Completing the square for Li₃H₃¹¹⁺ as a 3-pointed star

Nuclei 1–3 (charge 1) are at height z = 0, 0.48 from the z axis, at azimuths 0°, 120° and 240°; nuclei 4–6 (charge 3) are at height z = 0, 0.8 from the z axis, at azimuths 60°, 180° and 300°. They are held fixed. An electron in ℝ³, at distances r₁, …, r₆ from them, has H = −½Δ − 1/r₁ − 1/r₂ − 1/r₃ − 3/r₄ − 3/r₅ − 3/r₆ in atomic units. We bound its ground energy E from below by an inequality that holds point by point.

Bounds are rounded outwards (lower ones down, upper ones up). Gaps, and the percentages of them closed, come from the printed numbers.

For any real vector field F, ‖∇ψ + Fψ‖² ≥ 0 shows that E is at least the infimum of W = V + ½div F − ½|F|², V being H's potential. With unit vectors uᵢ pointing away from the nuclei, div uᵢ = 2/rᵢ. So F = u₁ + u₂ + u₃ + 3u₄ + 3u₅ + 3u₆ cancels V exactly, but reaches |F| = 12 far away and proves only E ≥ −72.

The point group D₃h makes the sites within {1–3} and {4–6} equivalent. The distances are
site | to 1 | to 2 | to 3 | to 4 | to 5 | to 6
1 | 0 | 0.831 | 0.831 | 0.697 | 1.28 | 0.697
4 | 0.697 | 0.697 | 1.28 | 0 | 1.39 | 1.39

Keep those cusps but let F = Σ fᵢuᵢ weaken with tᵢ = rᵢ/(rᵢ + 0.8). Then V + ½div F = Σ [(fᵢ − Zᵢ)/rᵢ + ½uᵢ·∇fᵢ], Zᵢ being the charges. Tuning the coefficients, and then searching among round ones nearby, gives
f₁ = 1 − 7t₁ − 5.5t₁² + 2.5t₁(t₂+t₃) + 5.5t₁(t₄+t₆) − 3t₁t₅,
f₄ = 3 − 6.5t₄² + 2t₄(t₁+t₂) − 2.5t₄t₃ + t₄(t₅+t₆),
and the others by symmetry. Far away every t is 1, so Σ fᵢ = 3×1.5 + 3×0 = 4.5 and W = −10.125. At some nearer points, in floating point, with W from the two rounded columns before it:
point | all tᵢ | all fᵢ | V + ½div F | ½F² | W
centroid | 0.38 0.38 0.38 0.50 0.50 0.50 | −0.20 −0.20 −0.20 2.16 2.16 2.16 | −14.573 | 0.000 | −14.573
midway 1–4 | 0.30 0.46 0.56 0.30 0.62 0.57 | 0.03 −0.85 −0.45 2.80 1.86 1.77 | −13.102 | 0.798 | −13.900
midway 1–2 | 0.34 0.34 0.47 0.41 0.54 0.54 | −0.10 −0.10 −0.51 2.42 2.03 2.03 | −14.500 | 0.014 | −14.514
midway 1–5 | 0.44 0.35 0.35 0.53 0.44 0.53 | −0.45 −0.10 −0.10 2.08 2.31 2.08 | −14.556 | 0.004 | −14.560
midway 4–5 | 0.49 0.09 0.49 0.46 0.46 0.60 | −0.84 0.84 −0.84 2.06 2.06 2.25 | −14.107 | 8×10⁻⁶ | −14.107
At a nucleus W stays finite, but can depend on the direction of approach: −13.97 ± 0.49 at 1 and −13.74 ± 0.73 at 4. The lowest value that a search finds is −14.691, at the distances 0.69, 0.69, 1.3, 0.20, 1.4, 1.4 from the nuclei. Points prove nothing between them, so interval arithmetic covers space, up to symmetry, with about 30000 boxes, and proves W ≥ −14.7 in all of them and beyond. Hence E ≥ −14.7.

W is concave in the coefficients, so tuning them is a convex problem. The proved floors below come from unrounded coefficients, tuned with a penalty on their size and a margin far away to spare boxes; the last column is the optimum without those, on sample points and uncertified. If ten million boxes give no proof, the penalty is raised, and the table counts only the last try. Gaps are measured from the top of −14.107 ≤ E ≤ −14.094, which 19 Sturmian shells give in 2.8 s.
terms in fᵢ | coefficients | E ≥ | gap/(−E) | boxes | time | optimum
tᵢ | 2 | −19.2 | 36% | 3000 | 0.2 s | −19.1
up to tᵢ² | 4 | −16.2 | 15% | 70000 | 0.3 s | −16.1
up to tᵢ⁴ | 8 | −15.6 | 11% | 2000000 | 3.0 s | −15.2
up to tᵢ², tᵢtⱼ | 10 | −14.3 | 1.5% | 3000000 | 12 s | −14.29
up to tᵢ³, tᵢtⱼ | 12 | −14.25 | 1.1% | 4000000 | 15 s | −14.24
up to tᵢ⁴, tᵢtⱼ, tᵢ²tⱼ, tᵢtⱼ² | 26 | −14.192 | 0.70% | 6000000 | 28 s | −14.133

From the optimum −16.1, two more powers of tᵢ close 45% of the gap, and the products tᵢtⱼ instead close 90%. Leaving out one product and its symmetric partners lowers the optimum −14.29 to −14.53 for t₁t₄ (0.697 apart) and −14.33 for t₄t₅ (1.39 apart), but widens the fourth row's optimal gap by under a fifth for t₁t₂ (0.831 apart) or t₁t₅ (1.28 apart).